Three-index conditions on a few orbitals: H₂NBH⁻ with B–N at 2.9 Å, (6e, 6o)

The model geometry is planar Cs, with these bond lengths in Å: B–N 1.45; B–H1 1.28; N–H2 1.01; N–H3 1.02. Angles: H2–N–B 121°, H3–N–B 128°, H1–B–N 102°. Dihedral: H2–N–B–H1 180°. From there B–N is set to 2.9 Å, the pieces moving rigidly. H is the Coulomb Hamiltonian of 6 electrons in the 6 natural orbitals of a ¹A′ CASSCF/cc-pVDZ solution, with 5 inner orbitals (5 a′) kept full. This finite model is defined by its integrals in double precision, and its lower bounds say nothing about the continuum.

Orbitals (Cs labels; main atomic weights; outer means beyond the valence shells):
1 (a″): N 2pπ
2 (a′): σ(B–H1); H1 1s 51%, B 2p 45%
3 (a′): σ(B–N); N 2p 58%, N 2s 27%
4 (a′): partly outer
5 (a′): σ*(B–H1); H1 1s 43%, B 2p 38%
6 (a″): outer N p

The determinant Φ with occupations |222000⟩ lies at −80.6390 hartree. E is H's lowest singlet eigenvalue, in millihartree (mEh) from there, and −E will be called the correlation energy. On which orbitals must T1 and T2′ be imposed to mend the DQG lower bound?

Energy bounds are rounded outwards (lower ones down, upper ones up). The gaps and percentages that follow come from the printed numbers.

⟨H⟩ is linear in the one- and two-electron density matrices (the moments), so its minimum under conditions that every state obeys is a lower bound, here certified in interval arithmetic. The minimizing moments are called the optimum. With annihilators a, occupations n = a†a and their total N, ⟨B†B⟩ ≥ 0 for any linear combination B of monomials aa (D), a†a† (Q) or a†a (G). For aaa (T1) or a†aa (T2), the three-electron terms cancel in ⟨B†B + BB†⟩ ≥ 0. T2′ is ⟨B†B + CC†⟩ ≥ 0, where C is of type a†aa and B adds single annihilators to it. The moments are spin-invariant, and obey the sum rules ⟨X(N − 6)⟩ = ⟨XS_z⟩ = 0 for X = 1 or a†a.

Full CI (95 ¹A′ functions) gives a state Ψ with the leading weights |222000⟩ 0.964, |220200⟩ 0.010, |121101⟩ 0.0091, |202020⟩ 0.0091, |022002⟩ 0.0046, |202110⟩ 0.0012 and occupations 1.980, 1.979, 1.968, 0.032, 0.021, 0.020. Ψ proves E ≤ −59.8903 and is numerically exact, so a lower bound's gap to that is its own slack. DQG gives E ≥ −61.152 in 0.1 s, a gap of 1.2617 mEh, or 2.1% of the correlation energy.

Restricted to k orbitals, T1 and T2′ are matrices with one row for each operator, or k(2k² − k + 1) spin-adapted rows. The DQG optimum, with (uncertified) occupations 1.979, 1.978, 1.966, 0.035, 0.021, 0.021, violates them by over 10⁻⁵ on 6 of the 15 pairs, 19 of the 20 triples and 15 of the 15 quadruples of orbitals. An eigenvalue is the least value of a condition's mean square over B with coefficients of norm 1. Each line below adds the conditions on one of the most violated sets to DQG, or on all sets of a size at once, as separate matrices.
orbitals | rows | lowest eigenvalue | E ≥ | DQG gap closed
{3,6} | 14 | −0.00063 | −61.148 | 0.3%
{2,4} | 14 | −0.00037 | −61.147 | 0.4%
{1,4,6} | 48 | −0.0020 | −60.870 | 22%
{1,3,6} | 48 | −0.0017 | −60.814 | 27%
{2,4,5} | 48 | −0.0014 | −60.884 | 21%
{1,3,4,6} | 116 | −0.0026 | −60.672 | 38%
{1,4,5,6} | 116 | −0.0020 | −60.744 | 32%
{1,2,4,6} | 116 | −0.0020 | −60.864 | 23%
{2,3,4,5} | 116 | −0.0018 | −60.788 | 29%
all pairs | 210 | – | −61.101 | 4.0%
all triples | 960 | – | −60.661 | 39%
all quadruples | 1740 | – | −60.442 | 56%

Now grow the best of those quadruples, 1 [N 2pπ], 3 [σ(B–N)], 4 [partly outer] and 6 [outer N p], by adding each time the orbital that exposes the lowest eigenvalue. The DQG optimum violates T1 on the set. For B = a₆↑a₃↑a₁↑ (braces are anticommutators), {B†, B} = n₁↑n₃↑n₆↑ + (1−n₁↑)(1−n₃↑)(1−n₆↑) = 1 − n₁↑ − n₃↑ − n₆↑ + n₁↑n₃↑ + n₁↑n₆↑ + n₃↑n₆↑ has the rounded mean 0.0000 in Ψ, but −0.0011 in that optimum.
The DQG optimum violates T2′ on the set. For B = a†₄↓a₆↑a₁↑, {B†, B} = n₁↑(1−n₄↓)n₆↑ + (1−n₁↑)n₄↓(1−n₆↑) = n₄↓ − n₁↑n₄↓ + n₁↑n₆↑ − n₄↓n₆↑ has the mean 0.0003 in Ψ, but −0.0015 in that optimum. With 116 rows on {1,3,4,6} (0.2 s), E ≥ −60.672: 38% of the DQG gap is closed.

Adding orbital 2 or 5 would expose an eigenvalue of −0.0024 or −0.0026, so 5 [σ*(B–H1)] is next. The previous optimum violates T1 on the enlarged set. For B = a₅↑a₄↑a₃↑, {B†, B} = n₃↑n₄↑n₅↑ + (1−n₃↑)(1−n₄↑)(1−n₅↑) = 1 − n₃↑ − n₄↑ − n₅↑ + n₃↑n₄↑ + n₃↑n₅↑ + n₄↑n₅↑ has the mean 0.0005 in Ψ, but −0.0008 in that optimum.
The previous optimum violates T2′ on the enlarged set. For B = a†₅↓a₆↑a₁↑, {B†, B} = n₁↑(1−n₅↓)n₆↑ + (1−n₁↑)n₅↓(1−n₆↑) = n₅↓ − n₁↑n₅↓ + n₁↑n₆↑ − n₅↓n₆↑ has the mean 0.0005 in Ψ, but −0.0009 in that optimum. With 230 rows on {1,3,4,5,6} (0.3 s), E ≥ −60.249: 72% of the DQG gap is closed.

Orbital 2 [σ(B–H1)] comes last. The previous optimum violates T1 on the enlarged set. Take B₁ = a₄↓a₄↑a₃↑ and B₂ = a₅↑a₄↑a₂↓.
rounded mean of | Ψ | optimum
{B₁†, B₁} = n₃↑n₄↑n₄↓ + (1−n₃↑)(1−n₄↑)(1−n₄↓) = 1 − n₃↑ − n₄↑ − n₄↓ + n₃↑n₄↑ + n₃↑n₄↓ + n₄↑n₄↓ | 0.00058 | 0.00070
{B₂†, B₂} = n₂↓n₄↑n₅↑ + (1−n₂↓)(1−n₄↑)(1−n₅↑) | 0.00002 | 0.00003
{B₁†, B₂} = [n₄↑ + (1−n₄↑)]a†₃↑a†₄↓a₅↑a₂↓ = a†₃↑a†₄↓a₅↑a₂↓ | 0.00003 | 0.00029
In the last column the cross term's size exceeds the Cauchy–Schwarz limit √(0.00070×0.00003) = 0.00014. For B = B₁ − 2B₂, ⟨B†B + BB†⟩ = 0.00070 + 4×0.00003 − 4×0.00029 = −0.00034, against 0.00054 in Ψ.
The previous optimum violates T2′ on the enlarged set. Take B₁ = a†₃↓a₄↑a₂↑, B₂ = a†₃↓a₅↑a₂↑ and B₃ = a†₂↓a₄↑a₂↑.
rounded mean of | Ψ | optimum
{B₁†, B₁} = n₂↑(1−n₃↓)n₄↑ + (1−n₂↑)n₃↓(1−n₄↑) = n₃↓ − n₂↑n₃↓ + n₂↑n₄↑ − n₃↓n₄↑ | 0.02061 | 0.02007
{B₂†, B₂} = n₂↑(1−n₃↓)n₅↑ + (1−n₂↑)n₃↓(1−n₅↑) | 0.00098 | 0.00093
{B₃†, B₃} = n₂↑(1−n₂↓)n₄↑ + (1−n₂↑)n₂↓(1−n₄↑) | 0.00005 | 0.00013
{B₁†, B₂} = [n₂↑(1−n₃↓) − (1−n₂↑)n₃↓]a†₄↑a₅↑ = (n₂↑ − n₃↓)a†₄↑a₅↑ | −0.00437 | −0.00424
{B₁†, B₃} = −[n₂↑n₄↑ − (1−n₂↑)(1−n₄↑)]a†₂↓a₃↓ = (1 − n₂↑ − n₄↑)a†₂↓a₃↓ | 0.00056 | 0.00129
{B₂†, B₃} = −[n₂↑ + (1−n₂↑)]a†₂↓a†₅↑a₄↑a₃↓ = −a†₂↓a†₅↑a₄↑a₃↓ | −0.00011 | 0.00004
For B = B₁ + 3B₂ − 3B₃, the last column gives ⟨B†B + BB†⟩ = 0.02007 + 9×0.00093 + 9×0.00013 − 6×0.00424 − 6×0.00129 − 18×0.00004 = −0.00429, against 0.00228 in Ψ. With 402 rows on {1,2,3,4,5,6} (0.8 s), E ≥ −59.9792: 93% of the DQG gap is closed, and 0.0889 mEh (0.15% of the correlation energy) is left.

Leaving one orbital out loses part of the full gain, from DQG to T1 and T2′ on all orbitals:
orbital | occupation in Ψ | E ≥ | share of the full gain lost
1 [N 2pπ] | 1.980 | −60.559 | 49%
2 [σ(B–H1)] | 1.979 | −60.249 | 23%
3 [σ(B–N)] | 1.968 | −60.626 | 55%
4 [partly outer] | 0.032 | −60.697 | 61%
5 [σ*(B–H1)] | 0.021 | −60.565 | 50%
6 [outer N p] | 0.020 | −60.580 | 51%

So 5 of the 6 orbitals, with 57% of the rows, bring 77% of what all 6 gain.